The third gap of the optical superlattice −2.5 cos 2x + 4 cos 4x − 2 cos 10x

An atom on the infinite line has H = −d²/dx² + V with V = −2.5 cos 2x + 4 cos 4x − 2 cos 10x, of period π, in recoil units. Bound the gap between bands 3 and 4.

Bounds are rounded outwards (lower ones down, upper ones up). Percentages, and bounds on the gap for this V, come from the printed numbers.

V is even, so by Floquet theory gap n lies between the levels aₙ and bₙ that grow out of cos nx and sin nx. Here they are a₃ and b₃, of antiperiod π. Subdividing the period proves V ≥ v = −6.06, against −8.5 from the amplitudes alone.

a₃ is the second level among cos x, cos 3x, cos 5x, …, where
V cos x = −1.25 cos x + 0.75 cos 3x + 2 cos 5x − cos 9x − cos 11x
V cos 3x = 0.75 cos x − 1.25 cos 5x + cos 7x − cos 13x
V cos 5x = 2 cos x − 1.25 cos 3x − cos 5x − 1.25 cos 7x + 2 cos 9x − cos 15x
V cos 7x = cos 3x − 1.25 cos 5x − 1.25 cos 9x + 2 cos 11x − cos 17x
Twice the mean of f(H − E)g, for f and g up to cos 7x, is the matrix

  [−0.25 − E, 0.75, 2, 0]
  [0.75, 9 − E, −1.25, 1]
  [2, −1.25, 24 − E, −1.25]
  [0, 1, −1.25, 49 − E]

At E = 8.964 its pivots in Gaussian elimination (exact in sign) are −9.21, 0.0970, 3.29 and −0.372. As two are negative, min–max gives a₃ < 8.964. On the omitted waves H − E ≥ q² + v − E, where q ≥ 9 is the wave number. So the Schur complement is at least the matrix minus Σ uuᵀ/(q² + v − E), with u each wave's column of couplings. For the lower bound take E = 8.957:

omitted | u | denominator
cos 9x | (−1, 0, 2, −1.25) | 81 − 6.06 − 8.957 = 65.983
cos 11x | (−1, 0, 0, 2) | 121 − 6.06 − 8.957 = 105.983
cos 13x | (0, −1, 0, 0) | 169 − 6.06 − 8.957 = 153.983
cos 15x | (0, 0, −1, 0) | 225 − 6.06 − 8.957 = 209.983
cos 17x | (0, 0, 0, −1) | 289 − 6.06 − 8.957 = 273.983

The entries that change are
(1, 1): −9.207 − 1/65.983 − 1/105.983 ≈ −9.231591
(1, 3): 2 + 2/65.983 ≈ 2.030311
(1, 4): 0 − 1.25/65.983 + 2/105.983 ≈ −0.000073
(2, 2): 0.043 − 1/153.983 ≈ 0.036506
(3, 3): 15.043 − 4/65.983 − 1/209.983 ≈ 14.977616
(3, 4): −1.25 + 2.5/65.983 ≈ −1.212111
(4, 4): 40.043 − 1.5625/65.983 − 4/105.983 − 1/273.983 ≈ 39.977928

The pivots become −9.23, 0.0974, 3.34 and 0.241. As only one is negative, a₃ ≥ 8.957.

b₃ is the second level among sin x, sin 3x, sin 5x, …, where
V sin x = 1.25 sin x − 3.25 sin 3x + 2 sin 5x + sin 9x − sin 11x
V sin 3x = −3.25 sin x − 1.25 sin 5x + 3 sin 7x − sin 13x
V sin 5x = 2 sin x − 1.25 sin 3x + sin 5x − 1.25 sin 7x + 2 sin 9x − sin 15x
V sin 7x = 3 sin 3x − 1.25 sin 5x − 1.25 sin 9x + 2 sin 11x − sin 17x
Up to sin 7x the matrix is

  [2.25 − E, −3.25, 2, 0]
  [−3.25, 9 − E, −1.25, 3]
  [2, −1.25, 26 − E, −1.25]
  [0, 3, −1.25, 49 − E]

At E = 9.908 its pivots are −7.66, 0.471, 7.27 and −0.185. As two are negative, b₃ < 9.908. For the lower bound take E = 9.9:

omitted | u | denominator
sin 9x | (1, 0, 2, −1.25) | 81 − 6.06 − 9.9 = 65.04
sin 11x | (−1, 0, 0, 2) | 121 − 6.06 − 9.9 = 105.04
sin 13x | (0, −1, 0, 0) | 169 − 6.06 − 9.9 = 153.04
sin 15x | (0, 0, −1, 0) | 225 − 6.06 − 9.9 = 209.04
sin 17x | (0, 0, 0, −1) | 289 − 6.06 − 9.9 = 273.04

The entries that change are
(1, 1): −7.65 − 1/65.04 − 1/105.04 ≈ −7.674895
(1, 3): 2 − 2/65.04 ≈ 1.969250
(1, 4): 0 + 1.25/65.04 + 2/105.04 ≈ 0.038259
(2, 2): −0.9 − 1/153.04 ≈ −0.906534
(3, 3): 16.1 − 4/65.04 − 1/209.04 ≈ 16.033716
(3, 4): −1.25 + 2.5/65.04 ≈ −1.211562
(4, 4): 39.1 − 1.5625/65.04 − 4/105.04 − 1/273.04 ≈ 39.034233

The pivots become −7.67, 0.470, 7.29 and 0.217. As only one is negative, b₃ ≥ 9.9.

So 0.936 ≤ b₃ − a₃ ≤ 0.951. With other numbers of waves in each sector:

waves | a₃ | b₃ | uncertainty/gap | time
2 | [8.91, 9.07] | [9.68, 10.32] | 85% | 2 ms
3 | [8.953, 8.985] | [9.86, 10.09] | 28% | 2 ms
4 | [8.9571, 8.9639] | [9.9009, 9.9072] | 1.4% | 2 ms
5 | [8.9571, 8.9638] | [9.9010, 9.9072] | 1.4% | 2 ms
6 | [8.9570, 8.9636] | [9.9010, 9.9067] | 1.3% | 2 ms
7 | [8.957335, 8.957366] | [9.901257, 9.901353] | 0.013% | 3 ms
8 | [8.9573365, 8.9573411] | [9.901259, 9.901283] | 0.0030% | 2 ms
9 | [8.95733664, 8.95733674] | [9.90126025, 9.90126033] | 1.9×10⁻⁵% | 3 ms

The gap therefore lies in [0.94392351, 0.94392369].

Perturbatively, a₃ − b₃ is about twice the amplitude for scattering from wave number −3 to 3. Keeping only forward steps:
−3 → −1 → 1 → 3: (−1.25)×(−1.25)×(−1.25)/(8×8) ≈ −0.0305
−3 → −1 → 3: (−1.25)×2/8 ≈ −0.313
−3 → 1 → 3: 2×(−1.25)/8 ≈ −0.313
Twice their sum is about −1.31, which is 1.39 times the true value.

Changing one amplitude:

amplitude of cos 10x | a₃ − b₃
2 | [−1.26, −1.25]
0 | [−1.10, −1.09]
−1 | [−1.03, −1.02]
−2 | [−0.944, −0.943]
−4 | [−0.794, −0.793]
−6 | [−0.647, −0.646]